Saturation field of competing exchange on the frustrated bilayer kagome lattice, J = (1, −1, 0.6)

Spins 1/2 sit on the infinite frustrated bilayer kagome lattice. Its 2D cell has six sites (A1 to A6), and A3(−1,1) is A3 shifted by (−1,1) cells. Each cell's 27 bonds form three symmetry classes:
class 1, J₁ = 1: A1–A3, A1–A3(−1,1), A1–A5, A1–A5(0,1), A2–A4, A2–A4(1,−1), A2–A6, A2–A6(1,0), A3–A5, A3–A5(1,0), A4–A6, A4–A6(0,1) (in a layer, making separate nets)
class 2, J₂ = −1: A1–A4, A2–A3, A5–A6 (rungs, making dimers)
class 3, J₃ = 0.6: A1–A2, A1–A2(−1,1), A1–A6, A1–A6(0,1), A2–A5, A2–A5(1,0), A3–A4, A3–A4(1,−1), A3–A6, A3–A6(1,0), A4–A5, A4–A5(0,1) (diagonals between the layers, making a connected net)
H = Σ J Sᵢ·Sⱼ − h Σ Sᶻᵢ counts each bond once, with ħ = 1. Bound h*, the least h at which the fully polarized state is a ground state.

Bounds are rounded outwards (lower ones down, upper ones up), and a tiny safety margin can shift even round values. Gaps come from the printed bounds.

Let p₁, p₂, p₃ average the singlet projector Π = 1/4 − S·S by class, and n average ν = 1/2 − Sᶻ. A cell's energy exceeds the polarized state's by −12p₁ + 3p₂ − 7.2 p₃ + 6hn. Since 0 ≤ Πᵢⱼ ≤ νᵢ + νⱼ, and the antiferromagnetic couplings sum to 6.4 at A1, h* ≤ 6.4.

Give a magnon, or one flipped spin, the amplitudes u = 1, −1, −1, 1, 0, 0 on A1, A2, A3, A4, A5, A6 in every cell. A bond's Π is then (Δu)²/2, and by class Σ(Δu)² is 8 × 1² + 4 × 2² = 24, 0 and 8 × 1² + 4 × 2² = 24. So h* ≥ (24 + 0.6 × 24)/(2 × 4) = 24/5 = 4.8.

A search for compact bound states of two, three or four magnons found none that beats one magnon.

Spread the coefficients of −12p₁ + 3p₂ − 7.2 p₃ + 6hn over a cluster to make an operator W, perhaps with added terms whose weights cancel over equivalent places. If W ≥ 0, then summing its symmetry copies shows that no state lies below the polarized one, so h* ≤ h. Here is one of 12 clusters tried with tuned weights, the best trade-off of bound and simplicity in its size range:
I, a tetrahedron: A1, A2, A4, A6
The table has the best h at which a search by Newton's method certified each, to 0.001, with the number of free weights in brackets.
cluster | sites | equal weights | tuned weights | added pair terms | added three-site terms | gap relative to 4.800 | seconds
I | 4 | 5.201 | 4.801 (3) | 4.801 (5) | 4.801 (6) | 0.021% | 0.2

At h = 4.81, number the sites of I from 1 to 4 and share out these weights evenly:
Π, class 1, total −12: −5.6 over 2–3, 3–4; −6.4 over 2–4
Π, class 2, total 3: 3 over 1–3
Π, class 3, total −7.2: −7.2 over 1–2, 1–4
ν, total 28.86: 5.4 over 1; 19.26 over 2, 4; 4.2 over 3
With 1 to 4 flipped spins, W's lowest levels are 0.0060, 1.9, 9.6, 29. Interval Cholesky factorization proves W ≥ 0.0059 outside the polarized state, where it vanishes, so h* ≤ 4.81. The table's 4.801 comes from a separate certificate at that h, with the weights tuned to seven decimals.

The best upper bound is the table's entry for I with tuned weights, whose certificate isn't printed. So 4.800 ≤ h* ≤ 4.801. The two sides are only 0.001 apart.